Weighted clusters for the spin-1/2 Heisenberg model in a field on the star lattice, J = (1, 0.6), h = 1.2

Spins 1/2 sit on the infinite star lattice (3.12²). Its 2D cell has six sites (A1 to A6), and A6(0,−1) is A6 shifted by (0,−1) cells. Each cell's nine bonds form two symmetry classes:
class 1, J₁ = 1: A1–A2, A1–A3, A2–A3, A4–A5, A4–A6, A5–A6 (making triangles)
class 2, J₂ = 0.6: A1–A6(0,−1), A2–A4, A3–A5(−1,0) (making dimers)
H = Σ J Sᵢ·Sⱼ − h Σ Sᶻᵢ counts each bond once, with h = 1.2 and ħ = 1. Bound the ground-state energy per site, e.

Bounds are rounded outwards (lower ones down, upper ones up), and a tiny safety margin can shift even round values. Unless stated otherwise, gaps and percentages come from the printed numbers.

Let c₁, c₂ be the means of ⟨S·S⟩ over each class and m that of ⟨Sᶻ⟩ over the sites. Then e = c₁ + 0.3 c₂ − 1.2 m. Let each bond take the field (6/13)|J| from each end. One bond splits by its total Sᶻ, with levels −0.75, 0.25, −11/52, 37/52 in class 1; −0.45, 0.15, −33/260, 111/260 in class 2. Term by term, e ≥ −0.75 − (1/2) × 0.45 = −0.9750.

Any state bounds e from above. These repeat a unit along the given cell vectors, perhaps with commuting or disjoint gates on top, so that interval arithmetic can evaluate them on the infinite lattice.
optimized unit | repeated by | e ≤
six unentangled spins | (1,0) (0,1) | −0.3714
six spins with 9 commuting gates exp(−iθSᶻSᶻ), one a bond, in local axes | (1,0) (0,1) | −0.4628
two 12-site clusters | (2,−4) (1,0) | −0.4718
one 12-site cluster joined by one 4-site, one 3-site and one 2-site gate | (1,0) (1,−2) | −0.4814

For Anderson's cluster bound, spread one cell's total couplings, 6 for c₁, 1.8 for c₂ and −7.2 for m, over the matching terms in a cluster, to make an operator W. Averaged over its symmetry copies, ⟨W⟩ = 6e in the ground state, so e ≥ λ/6 for its lowest eigenvalue λ. The weights can be tuned, and other terms added with weights that cancel over equivalent places, since neither changes that average. These are six of 39 clusters tried with tuned weights, each the best trade-off of bound and simplicity in its size range, except V, picked as a weaker contrast:
I, A1 with two of its three neighbours and two further sites: A1, A2, A3, A4, A5(−1,0)
II, a class-1 triangle with its three neighbours: A1, A2, A3, A4, A5(−1,0), A6(0,−1)
III, a class-2 bond with its four neighbours and three further sites: A1, A6(0,−1), A3, A2, A4(0,−1), A5(0,−1), A4, A5(−1,0), A2(0,−1)
IV, a class-1 triangle with its three neighbours and six further sites: A1, A2, A3, A4, A5(−1,0), A6(0,−1), A5, A6, A4(−1,0), A4(0,−1), A5(0,−1), A6(−1,0)
V, a dodecagon: A1, A2, A4, A5, A3(1,0), A1(1,0), A6(1,−1), A4(1,−1), A2(1,−1), A3(1,−1), A5(0,−1), A6(0,−1)
VI, a class-1 bond with its three neighbours and nine further sites: A1, A2, A3, A5(−1,0), A4, A6(0,−1), A5, A5(0,−1), A6, A4(0,−1), A3(1,0), A3(1,−1), A1(0,1), A2(0,−1)

The table has certified lower bounds on e, with the number of free weights in brackets. The gap is from a row's best bound to the best trial state's energy, relative to that energy's magnitude, 0.4814.
cluster | sites | bonds by class | equal weights | tuned weights | added pair terms | added three-site terms | gap | seconds
I | 5 | 3+2 | −0.6211 | −0.5112 (3) | −0.5061 (7) | −0.5060 (13) | 5.1% | 0.1
II | 6 | 3+3 | −0.6300 | −0.5035 (1) | none free | none free | 4.6% | 0.2
III | 9 | 6+4 | −0.5945 | −0.4974 (16) | −0.4952 (68) | not run | 2.9% | 0.6
IV | 12 | 12+3 | −0.5555 | −0.4941 (4) | −0.4924 (10) | −0.4914 (32) | 2.1% | 4
V | 12 | 6+6 | −0.7592 | none free | none free | none free | 58% | 0.5
VI | 14 | 9+7 | −0.5904 | −0.4920 (14) | −0.4909 (74) | not run | 2.0% | 30
On VI, tuned weights close 90% of the gap from −0.5904 and added pair terms 1.0%. The 9 sites of III beat the 12 of V by 0.264.

Number the sites of IV from 1 to 12. Each row's terms share its weight evenly.
for | terms | equal weight | mean in a ground state of that W | tuned weight
c₁ | 1–2, 1–3, 2–3 | 1.5 | −0.034 | 4.28
c₁ | 4–7, 4–8, 5–9, 5–12, 6–10, 6–11 | 3 | −0.281 | 1.32
c₁ | 7–8, 9–12, 10–11 | 1.5 | 0.250 | 0.4
c₂ | 1–6, 2–4, 3–5 | 1.8 | −0.564 | 1.8
m | 1, 2, 3 | −1.8 | 0.245 | −4.77
m | 4, 5, 6 | −1.8 | −0.136 | −1.56
m | 7, 8, 9, 10, 11, 12 | −3.6 | 0.445 | −0.87
Equal weights let m be −0.136 on site 4 but 0.445 on the equivalent site 7. Tuning gives these two terms the weights −0.52 and −0.15, and both means become 0.182 in a mixture of the tuned W's lowest states. For total Sᶻ = 0, 1, 2, 3, 4, W's lowest levels are −2.7287, −2.8562, −2.9646, −2.9635, −2.8243, and no other sector goes below the least of them. With these rounded weights, interval Cholesky factorization proves W ≥ −2.9646, so e ≥ −0.4941.

That optimum still tells apart operators that the lattice makes equivalent. Added terms equalize the sets (a) and (b) in turn, each the best of up to four tried, using three of the six further free weights.
set | added terms | mean just before its turn | weight
(a) | Sᶻ₁Sᶻ₂, Sᶻ₁Sᶻ₃, Sᶻ₂Sᶻ₃ | −0.055 | 2.79
(a) | Sᶻ₄Sᶻ₇, Sᶻ₄Sᶻ₈, Sᶻ₅Sᶻ₁₂, Sᶻ₅Sᶻ₉, Sᶻ₆Sᶻ₁₀, Sᶻ₆Sᶻ₁₁ | −0.052 | −1.671
(a) | Sᶻ₇Sᶻ₈, Sᶻ₉Sᶻ₁₂, Sᶻ₁₀Sᶻ₁₁ | −0.068 | −1.119
(b) | Sᶻ₁Sᶻ₄, Sᶻ₁Sᶻ₅, Sᶻ₂Sᶻ₅, Sᶻ₂Sᶻ₆, Sᶻ₃Sᶻ₄, Sᶻ₃Sᶻ₆ | 0.058 | 1.158
(b) | Sᶻ₁Sᶻ₁₀, Sᶻ₁Sᶻ₁₁, Sᶻ₂Sᶻ₇, Sᶻ₂Sᶻ₈, Sᶻ₃Sᶻ₉, Sᶻ₃Sᶻ₁₂ | 0.053 | −1.158
The seven earlier weights are now 2.867, 2.293, 0.84, 1.8, −5.032, −1.794, −0.374. With this rounding, W ≥ −2.9553, so e ≥ −0.4926, a gain of 0.0015. With unrounded weights, the two steps bring 66% and 34% of the gain. The table's −0.4924 comes from a separate certificate, with all ten free weights tuned to seven decimals.

The best lower bound is the table's entry for VI with added pair terms, whose certificate isn't printed. So −0.4909 ≤ e ≤ −0.4814, which is 0.1100 to 0.1195 below the unentangled state's −0.3714. Diagonalizing 12 sites with periods (1,0) (1,−2) gives an uncertified −0.4862.
uncertified mean | optimum of cluster VI | best trial state | difference × coefficient in e
c₁ | −0.2133 | −0.2287 | −0.0154
c₂ | −0.2182 | −0.1757 | 0.0128
m | 0.1768 | 0.1667 | 0.0121
The last column adds up to 0.0095, which is cluster VI's gap.

Retuning cluster IV, without added terms, at other values of h gives these bounds, beside its uncertified means:
h | e ≥ | c₁ | c₂ | m
0.45 | −0.3838 | −0.22 | −0.42 | 0.07
0.7 | −0.4112 | −0.22 | −0.29 | 0.15
0.95 | −0.4516 | −0.22 | −0.24 | 0.17
1.45 | −0.5424 | −0.19 | −0.23 | 0.20
1.7 | −0.5993 | −0.12 | −0.20 | 0.24
2.2 | −0.7751 | 0.25 | 0.25 | 0.50
Used as a trial state at another h, the original ground state has energy e + (−m)(h − 1.2), which can't be below that row's bound. Since e ≤ −0.4814, h = 1.7 gives m ≤ (−0.5993 + 0.4814)/(−0.5) ≤ 0.236 and h = 0.7 gives m ≥ (−0.4112 + 0.4814)/0.5 ≥ 0.140.